N-representability conditions along a potential curve: starting from 4 electrons in 6 orbitals of Si₃²⁺ as a straight chain with spacing 2.05 Å

We compare three geometries.
A. Si₃²⁺, as a straight chain with spacing 2.05 Å.
B. Si₃²⁺, as a straight chain with spacing 2.50 Å.
C. Si₃²⁺, as a straight chain with spacing 3.20 Å.

We keep 4 electrons in 6 delocalized RHF/def2-SVP orbitals, named by their main parts, and freeze the other 36. Filled in the mean field: 1 = s(Si1), 2 = π(Si1–Si2–Si3). Empty: 3 = π*(Si1–Si2) + π*(Si2–Si3), 4 = p(Si1) − p(Si3), 5 = p(Si1) + p(Si3), 6 = π*(Si1–Si2) − π*(Si2–Si3).

H = Σ h_pq E_pq + ½ Σ (pq|rs)(E_pq E_rs − δ_qr E_ps), where E_pq = a_p†a_q + b_p†b_q, and a and b annihilate up and down electrons. Our bounds are for this finite model, defined by these rounded integrals, with h_pq = h_qp, (pq|rs) = (qp|rs) = (rs|pq) and all others zero. All energies are in millihartree. H leaves out the nuclear repulsion and the frozen electrons' energy, which change with the geometry, so only the gaps can be compared between geometries. Each integral is given at A/B/C.
h11 = −1723/−1727/−1713, h22 = −1451/−1279/−1105, h33 = −1273/−1189/−1114, h44 = −1273/−1189/−1114, h55 = −1237/−1176/−1111, h66 = −1183/−1142/−1061, h23 = −123/−137/−182, h26 = 19/9/−25, h36 = −192/−199/−184, h45 = −228/−243/−261
(11|11) = 451/442/435, (11|22) = 208/194/188, (11|33) = 246/240/232, (11|44) = 247/240/232, (11|55) = 250/242/232, (11|66) = 240/225/194, (22|22) = 313/275/218, (22|33) = 230/204/188, (22|44) = 218/194/177, (22|55) = 214/193/177, (22|66) = 259/240/224, (33|33) = 251/239/228, (33|44) = 229/218/207, (33|55) = 230/219/207, (33|66) = 244/225/192, (44|44) = 251/239/228, (44|55) = 252/240/228, (44|66) = 226/209/180, (55|55) = 253/241/229, (55|66) = 226/209/181, (66|66) = 254/238/234
(12|12) = 8/11/19, (13|13) = 38/40/41, (14|14) = 38/40/41, (15|15) = 41/41/41, (16|16) = 33/30/22, (23|23) = 46/48/72, (24|24) = 4/4/5, (25|25) = 4/4/5, (26|26) = 44/52/70, (34|34) = 11/11/11, (35|35) = 11/11/11, (36|36) = 93/93/74, (45|45) = 132/139/148, (46|46) = 8/7/5, (56|56) = 8/8/5
(11|23) = 70/78/105, (11|26) = 22/28/39, (11|36) = 114/117/107, (11|45) = 134/142/151, (22|26) = −48/−49/−33, (33|26) = 17/24/37, (44|26) = 10/16/27, (55|26) = 12/17/27, (66|26) = −9/−12/−36
(12|13) = 16/20/27, (12|16) = 15/17/20, (13|16) = 35/34/30, (14|15) = 39/41/41, (23|36) = 60/64/72, (23|45) = 62/68/88, (24|35) = 6/6/7, (24|46) = 5/5/5, (25|34) = 6/6/7, (25|56) = 5/5/5, (34|56) = 9/9/8, (35|46) = 9/9/8, (36|45) = 92/96/89

We want one set of conditions that bounds the energy E of the lowest singlet well at all three geometries. Which are needed where? The variational 2-RDM (two-electron reduced density matrix) lower bound, or bootstrap, is a semidefinite program. Its unknowns are the one- and two-body moments (expectation values), and it minimizes ⟨H⟩ under conditions that the true state meets. The moments that it finds, the minimizer, need not be those of any state. They can be taken real, and averaged over spin rotations and the changes of orbitals' signs that leave H unchanged. We start with the sum rules ⟨N⟩ = 4, ⟨E_pq N⟩ = 4⟨E_pq⟩ and ⟨S²⟩ = 0, and with ⟨O†O⟩ ≥ 0 for every O that removes two electrons (the P condition), adds two (Q) or moves one (G). At each step we try further conditions, going on to larger ones, up to a limit, if none gains much. We shortlist them by their results, and from that list keep the cheapest that lowers the largest gap at least half as much as the best.

For orbital 1, say, α1 = a1†a1, β1 = b1†b1, α1′ = 1 − α1, n1 = E11, m1 = 2 − n1, S1 is its spin, and z1, s1 and d1 project on zero, single and double occupation. Numbers are computed in floating point unless they are called proved. Proved bounds are rounded outwards. Unproved energies and gains can be off by 1 in their last digit, as we round them so that they add up. Working uses the printed numbers, an expectation value given without working uses the unrounded moments, and a 0 may be a small number rounded.

The upper bounds come from trial states. Their main configurations are given as the number of electrons in each orbital, with their weights rounded down.
At A, the lowest singlet eigenvector is at −4796.777, with 220000 94.4%, 020110 1.2%, 202000 1.0%, 020200 0.64%, 021001 0.63%, 020020 0.59%.
At B, the lowest singlet eigenvector is at −4573.377, with 220000 92.5%, 202000 2.1%, 200002 1.4%, 020110 0.91%, 210001 0.81%, 020200 0.45%.
At C, the lowest singlet eigenvector is at −4332.648, with 220000 73.1%, 202000 15.5%, 210001 4.5%, 200002 3.2%, 211000 0.76%, 020110 0.62%.

Step 1. P, Q and G leave gaps of 2.486, 5.839 and 14.432.

We look at A. We show a few of the moments, rounded, in units of 10⁻⁴. We mostly pick ones that differ a lot from the trial state's, or that a test below depends on.
moment | meaning | trial state | minimizer
m2 | holes in π(Si1–Si2–Si3) | 325 | 577
m1m2 | holes in s(Si1) times holes in π(Si1–Si2–Si3) | 27 | 787
m2n3 | holes in π(Si1–Si2–Si3) times electrons in orbital 3 | 458 | 749
m2n4 | holes in π(Si1–Si2–Si3) times electrons in orbital 4 | 12 | 356
m2n6 | holes in π(Si1–Si2–Si3) times electrons in orbital 6 | 177 | 464
E62 | an electron from π(Si1–Si2–Si3) to orbital 6 | 473 | 549
E62² | a pair from π(Si1–Si2–Si3) to orbital 6 | −1249 | −1573
Against the trial state, the minimizer changes the terms of H that move no electrons by +7.57. Among the others, it saves most on moving an electron from π(Si1–Si2–Si3) to orbital 6 (−2.12), then a pair from π(Si1–Si2–Si3) to orbital 6 (−1.43), then a pair from π(Si1–Si2–Si3) to orbital 3 (−1.25).
With K = n3 + n4 + n5 + n6 electrons excited, ⟨K(K − 1)⟩/⟨K⟩ would be 1 for double excitations alone. It is 1.03 in the trial state and 1.99 in the minimizer, whose excitations come in larger bunches.

To find the numbered tests, we scan thousands of simple inequalities at the minimizer, and pick a few that it breaks, favouring short ones with a large estimated gain.

Erdahl's T1 condition is ⟨O†O + OO†⟩ ≥ 0 for any sum O of products of three annihilators. The three-body terms cancel.
(1) This tests the amplitude for moving an electron from π(Si1–Si2–Si3) to orbital 6 with the T1 operators u = b2a3a6, v = a2b2a3 and w = a1b1a3, writing (u,v) for ⟨u†v + vu†⟩.
(u,u) = ⟨β2α3α6 + β2′α3′α6′⟩ = ⟨½ m2 − ¼ m2n3 − ¼ m2n6 + ¼ n3n6 − ⅓ S2·S3 − ⅓ S2·S6 + ⅓ S3·S6⟩ = ½(577) − ¼(749) − ¼(464) + ¼(218) − ⅓(−9) − ⅓(−27) + ⅓(−30) ≈ 42
(v,v) = ⟨α2β2α3 + α2′β2′α3′⟩ = ⟨½ n3 + z2 − ½ m2n3⟩ = ½(511) + 239 − ½(749) = 120
(w,w) = ⟨α1β1α3 + α1′β1′α3′⟩ = ⟨½ n3 + z1 − ½ m1n3⟩ = ½(511) + 427 − ½(842) = 261.5
(u,v) = ⟨−a6†a2β2′ + a6†a2α3⟩ = ⟨−½ E62m2 + ⅙ E62n3 − ⅙ E32E63⟩ = −½(−114) + ⅙(73) − ⅙(−98) = 85.5
(u,w) = ⟨a6†b2†b1a1⟩ = ⟨½ E21E61⟩ = ½(8) = 4
(v,w) = ⟨a2†b2†b1a1⟩ = ⟨½ E21²⟩ = ½(213) = 106.5
For O = 4u − 3v + w, (O,O) = 16(42) + 9(120) + 261.5 − 24(85.5) + 8(4) − 6(106.5) = −645.5, which is impossible. The trial state gives 603.

We look at B.
moment | meaning | trial state | minimizer
m2 | holes in π(Si1–Si2–Si3) | 847 | 1609
z1 | s(Si1) empty | 290 | 394
m1m2 | holes in s(Si1) times holes in π(Si1–Si2–Si3) | 52 | 1246
S1·S2 | spin correlation of s(Si1) and π(Si1–Si2–Si3) | 0 | −80
E63 | an electron from orbital 3 to orbital 6 | 16 | 243
Against the trial state, the minimizer changes the terms of H that move no electrons by +19.58. Among the others, it saves most on moving an electron from orbital 3 to orbital 6 (−9.11), then an electron from π(Si1–Si2–Si3) to orbital 6 (−3.08).
⟨K(K − 1)⟩/⟨K⟩ is 1.79, against 1.01 in the trial state.

(2) An odd number of electrons in π(Si1–Si2–Si3) leaves a net spin. With Y = m2 − 1 and T = 2 S1 + S2, Y + 2Tz is odd, so its square is at least 1, and averaging over rotations gives 3Y² + 4T² ≥ 3.
⟨Y²⟩ = ⟨1 − m2 + 2 z2⟩ = 10000 − 1609 + 2(541) = 9473
⟨T²⟩ = ⟨3 s1 + ¾ s2 + 4 S1·S2⟩ = 3(35) + ¾(527) + 4(−80) ≈ 180
⟨3Y² + 4T² − 3⟩ = 3(9473) + 4(180) − 30000 = −861, which is impossible. The trial state gives 0.

We look at C. The unit is now 10⁻³.
moment | meaning | trial state | minimizer
m2 | holes in π(Si1–Si2–Si3) | 448 | 715
n4 | electrons in orbital 4 | 17 | 162
z1 | s(Si1) empty | 23 | 61
S1·S2 | spin correlation of s(Si1) and π(Si1–Si2–Si3) | 0 | −22
E62 | an electron from π(Si1–Si2–Si3) to orbital 6 | 201 | 5
Against the trial state, the minimizer changes the terms of H that move no electrons by +52.12. Among the others, it saves most on moving an electron from π(Si1–Si2–Si3) to orbital 6 (−24.68), then two electrons from π(Si1–Si2–Si3) and orbital 4 to orbitals 3 and 5 (−16.94), then an electron from orbital 3 to orbital 6 (−12.89).

(3) W = 2 S1·S2 + S1·S3 vanishes unless s(Si1) has an unpaired electron. If only orbital 2 has one too, W ≥ −3/2, and if only 3 has, W ≥ −¾. If both have, W is ¾ in the quartet and −¾ ± ½√3 in the doublets. So, rounding down, W ≥ −(13/8) s1.
⟨(13/8) s1 + 2 S1·S2 + S1·S3⟩ = (13/8)(5) + 2(−22) + 1 ≈ −35, which is impossible. The trial state gives 0.

(4) An odd number of electrons in π(Si1–Si2–Si3) and orbital 6 leaves a net spin. With Y = m2 − n6 − 1 and T = 2 S1 + S2 + S6, Y + 2Tz is odd, so 3Y² + 4T² ≥ 3.
⟨Y²⟩ = ⟨1 − m2 + 3 n6 + 2 z2 + 2 d6 − 2 m2n6⟩ = 1000 − 715 + 3(158) + 2(193) + 2(31) − 2(283) = 641
⟨T²⟩ = ⟨3 s1 + ¾ s2 + ¾ s6 + 4 S1·S2 + 4 S1·S6 + 2 S2·S6⟩ = 3(5) + ¾(329) + ¾(96) + 4(−22) + 4(3) + 2(−24) ≈ 210
⟨3Y² + 4T² − 3⟩ = 3(641) + 4(210) − 3000 = −237, which is impossible. The trial state gives 37.

T2 is like T1, but for products of a creator followed by two annihilators. T2′ extends T2 by letting each of its two squares add its own single annihilators, on any of the same orbitals, to O. Braces limit O to some orbitals. Three sets in braces give the orbitals for each of O's three factors. We can ask that a few orbitals have a positive reduced density matrix, with only the electron numbers and spins that the other orbitals can complete. Its higher moments are new unknowns, shared with any other condition on those orbitals.
A condition's cost is its number of Lagrange multipliers: one for an equation or inequality, and r(r + 1)/2 for each spin block with r rows, which makes 2034 for P, Q and G. Its gain is the rise in the bound when we add it and solve again.
To search for good orbitals for a type of condition, we estimate the gains of many choices at one geometry, solve with up to three of the most promising, and list the best at that geometry. Other candidates may just take the orbitals of a numbered test. In all we solve with 21 conditions, and list 14.
condition | cost | gain at A | gain at B | gain at C | largest gap
(2) alone | 1 | 0.002 | 0.271 | 0.634 | 13.798
(3) alone | 1 | 0.000 | 0.151 | 0.642 | 13.790
(4) alone | 1 | 0.000 | 0.080 | 0.376 | 14.056
(1) with any coefficients | 6 | 0.090 | 0.000 | 0.000 | 14.432
(2) for every choice of orbitals | 30 | 0.002 | 0.271 | 0.634 | 13.798
T1 on {3}{1,2}{1,2,6} | 42 | 0.135 | 0.017 | 0.000 | 14.432
(4) for every choice of orbitals | 60 | 0.000 | 0.090 | 0.412 | 14.020
T2 on {1}†{1}{2,3,4,5,6} | 70 | 0.280 | 1.295 | 4.910 | 9.522
T2′ on {1,2} | 81 | 0.002 | 0.273 | 0.634 | 13.798
density matrix of {1,2,3} | 91 | 0.405 | 1.046 | 2.495 | 11.937
density matrix of {1,4,5} | 91 | 0.040 | 0.402 | 3.914 | 10.518
T1 on {1}{4,5}{2,3,4,5} | 93 | 0.000 | 0.368 | 5.158 | 9.274
T1 on {1}{3,4,5}{2,3,4,5,6} | 276 | 0.932 | 3.958 | 12.533 | 1.899
T1 on {1}{2,3,4,6}{3,4,5,6} | 331 | 0.892 | 4.039 | 12.702 | 1.800
We keep T1 on {1}{3,4,5}{2,3,4,5,6}, and the gaps become 1.554, 1.881 and 1.899.

Step 2. The largest gap is at C. The unit is now 10⁻⁴.
moment | meaning | trial state | minimizer
m1m2 | holes in s(Si1) times holes in π(Si1–Si2–Si3) | 203 | 665
m2n4 | holes in π(Si1–Si2–Si3) times electrons in orbital 4 | 81 | 307
S2·S4 | spin correlation of π(Si1–Si2–Si3) and orbital 4 | 0 | −49
E32 | an electron from π(Si1–Si2–Si3) to orbital 3 | −422 | −487
E63 | an electron from orbital 3 to orbital 6 | −720 | −576
⟨K(K − 1)⟩/⟨K⟩ is 1.13, against 0.97 in the trial state.

We solve with 19 conditions, and list 8.
condition | cost | gain at A | gain at B | gain at C | largest gap
T2 on {2,6} | 39 | 0.006 | 0.012 | 0.000 | 1.899
T1 on {1}{2,3,6}{2,3,6} | 51 | 0.000 | 0.049 | 0.195 | 1.832
T2′ on {1,6} | 81 | 0.000 | 0.000 | 0.002 | 1.897
density matrix of {1,2,6} | 91 | 0.263 | 0.386 | 0.111 | 1.788
T2 on {2,3,6}†{1}{2,3,6} | 216 | 0.066 | 0.137 | 0.232 | 1.744
T2 on {2,3,6}†{3,6}{2,3,6} | 345 | 0.299 | 0.287 | 0.015 | 1.884
density matrix of {1,2,3,6} | 507 | 1.330 | 1.651 | 1.629 | 0.270
T1 on {1,2,3,4,6} | 875 | 0.403 | 0.675 | 0.295 | 1.604
We keep the density matrix of {1,2,3,6}, and the gaps become 0.224, 0.230 and 0.270.

The non-parallelity error, the largest gap less the smallest, has gone from 11.946 to 0.046. For comparison, P, Q and G would leave 0.311, 0.577 and 1.145 with all of T1 at a cost of 2695, or 0.008, 0.016 and 3.448 with all of T2′ at a cost of 30201.

For the conditions that we kept, the Lagrange multipliers write H as a constant plus terms with nonnegative expectation values (a sum-of-squares certificate, too long to print). Rounding them and the trial states, checking in exact arithmetic and rounding the result outwards proves −4797.001 ≤ E(A) ≤ −4796.776, −4573.608 ≤ E(B) ≤ −4573.376 and −4332.918 ≤ E(C) ≤ −4332.647.
Evaluating the certificate in the trial state shows where the remaining gap at C is, rounded so as to add up: 0.007 in P, 0.134 in Q, 0.001 in T1 on {1}{3,4,5}{2,3,4,5,6} and 0.128 in the density matrix of {1,2,3,6}. The other condition has under 0.001.